Beyond T2 with three-electron density matrices: dimethyl peroxide (CH₃OOCH₃) with C1–O1 at 2.8 Å, (6e, 6o)

The model geometry is C2, with these bond lengths in Å: C1–O1, C2–O2 1.40; O1–O2 1.42; C1–H1, C2–H6 1.10; C1–H2, C2–H5 1.09; C1–H3, C2–H4 1.09. Angles: O2–O1–C1 110°, H1–C1–O1 112°, H2–C1–O1 111°, H3–C1–O1 104°. Dihedrals: C2–O2–O1–C1 113°, O2–O1–C1–H1 −63°, H2–C1–O1–O2 60°, H3–C1–O1–O2 179°. From there C1–O1 is set to 2.8 Å, the pieces moving rigidly. H is the Coulomb Hamiltonian of 6 electrons in the 6 natural orbitals of a singlet CASSCF/6-31G solution, with 14 inner orbitals kept full. This finite model is defined by its integrals in double precision, and its lower bounds say nothing about the continuum.

Orbitals (main atomic weights):
1: σ(C2–H5); C2 2p 45%, H5 1s 43%
2: σ(O1–O2); O1 2p 49%, O2 2p 48%
3: σ(C1–O1); O1 2p 51%, C1 2p 41%
4: σ*(C1–O1); C1 2p 47%, O1 2p 43%
5: σ*(O1–O2); O1 2p 45%, O2 2p 42%
6: σ*(C2–H5); H5 1s 54%, C2 2p 29%

The determinant Φ with occupations |222000⟩ lies at −228.4862 hartree. E is H's lowest singlet eigenvalue, in millihartree (mEh) from there, and −E will be called the correlation energy. How much of the gap that the two-electron conditions leave do the four three-electron conditions close, and which of them matter?

Energy bounds are rounded outwards (lower ones down, upper ones up). The gaps and percentages that follow come from the printed numbers.

⟨H⟩ is linear in the one- and two-electron density matrices (the moments), so its minimum under conditions that every state obeys is a lower bound, here certified in interval arithmetic. The minimizing moments are called the optimum. With annihilators a, occupations n = a†a and their total N, ⟨B†B⟩ ≥ 0 for any linear combination B of monomials aa (D), a†a† (Q) or a†a (G). For aaa (T1) or a†aa (T2), the three-electron terms cancel in ⟨B†B + BB†⟩ ≥ 0. The moments are spin-invariant, and obey the sum rules ⟨X(N − 6)⟩ = ⟨XS_z⟩ = 0 for X = 1 or a†a.

Full CI (175 singlet functions) gives a state Ψ with the leading weights |222000⟩ 0.636, |220200⟩ 0.315, |202020⟩ 0.024, |200220⟩ 0.012, |022002⟩ 0.0057, |211110⟩ 0.0042. Ψ proves E ≤ −234.2493 and is numerically exact, so a lower bound's gap to that is its own slack. With two-electron moments alone:
conditions | E ≥ | gap | gap over −E | seconds
DQG | −238.02 | 3.7707 | 1.6% | 0.2
DQG+T1 | −234.594 | 0.3447 | 0.15% | 0.3
DQG+T1+T2 | −234.3336 | 0.0843 | 0.036% | 1.6

T1 and T2 each ask only that a sum of two squares be positive. With three-electron moments as further unknowns, each square can be held positive alone: ⟨B†B⟩ ≥ 0 for B of type aaa (D3) and a†a†a† (Q3), which add up to T1, and a†aa (E3) and a†a†a (F3), which add up to T2. The sum rules, now also with X = a†a†aa, tie the 20 electron triples to the 15 pairs. The unknowns grow from 372 to 3,067, and the new conditions are matrices of these sizes.
operators | size
D3, Q3, spin 1/2 | 70
D3, Q3, spin 3/2 | 20
E3, F3, spin 1/2 | 216
E3, F3, spin 3/2 | 90

Each line below adds some of them to DQG+T1+T2. An eigenvalue is the least value of a condition's mean square over B with coefficients of norm 1, and the last column has those below −10⁻⁵ of the conditions left out, at the optimum found. That optimum is uncertified. Its three-electron moments do not enter ⟨H⟩ and need not be unique, so one violated inequality can sometimes be mended at no cost, even where the whole condition cannot.
added | E ≥ | gap over −E | share of the DQG+T1+T2 gap closed | seconds | eigenvalues
D3 and Q3 | −234.3309 | 0.035% | 3.2% | 21 | E3 −0.0040, F3 −0.0038
E3 | −234.2513 | 0.00085% | 98% | 24 | Q3 −0.00009, F3 −0.00010
F3 | −234.2507 | 0.00060% | 98% | 26 | D3 −0.00007, E3 −0.00011
E3 and F3 | −234.2497 | 0.00017% | 99.5% | 30 | –
all four | −234.2497 | 0.00017% | 99.5% | 33 | –

With D3 and Q3, the optimum violates E3, for example on orbitals 1 [σ(C2–H5)], 2 [σ(O1–O2)], 3 [σ(C1–O1)], 5 [σ*(O1–O2)] and 6 [σ*(C2–H5)]. Take B₁ = a†₁↓a₆↑a₅↑ and B₂ = a†₃↓a₃↑a₂↑.
rounded mean of | Ψ | optimum
B₁†B₁ = (1−n₁↓)n₅↑n₆↑ = n₅↑n₆↑ − n₁↓n₅↑n₆↑ | 0.0004 | 0.0003
B₂†B₂ = n₂↑n₃↑(1−n₃↓) | 0.0001 | 0.0001
B₁†B₂ = a†₅↑a†₆↑a₁↓a†₃↓a₃↑a₂↑ = −a†₃↓a†₅↑a†₆↑a₃↑a₂↑a₁↓ | 0.0000 | 0.0011
In the last column the cross term's size exceeds the Cauchy–Schwarz limit √(0.0003×0.0001) = 0.0002. For B = B₁ − B₂, ⟨B†B⟩ = 0.0003 + 0.0001 − 2×0.0011 = −0.0018, against 0.0005 in Ψ. T2 lets this pass, because the optimum's ⟨BB†⟩ is about 0.95, which makes up for it. Imposing this 2×2 block alone gains next to nothing.

The optima can be compared with Ψ. In this selection, n with no arrow counts both spins.
rounded mean of | Ψ | all four | DQG+T1+T2 | DQG
n₁ | 1.982 | 1.982 | 1.982 | 1.981
n₂ | 1.923 | 1.923 | 1.923 | 1.917
n₃ | 1.335 | 1.335 | 1.336 | 1.348
n₄ | 0.665 | 0.665 | 0.664 | 0.652
n₅ | 0.077 | 0.077 | 0.078 | 0.083
n₆ | 0.018 | 0.018 | 0.018 | 0.018
a†₄↑a†₄↓a₃↓a₃↑ | −0.469 | −0.469 | −0.469 | −0.467
a†₅↑a†₅↓a₂↓a₂↑ | −0.187 | −0.187 | −0.187 | −0.192
a†₆↑a†₆↓a₁↓a₁↑ | −0.094 | −0.094 | −0.094 | −0.094

So −234.2497 ≤ E ≤ −234.2493. The three-electron conditions close the gap to 0.0004 mEh, for 21 times the run time.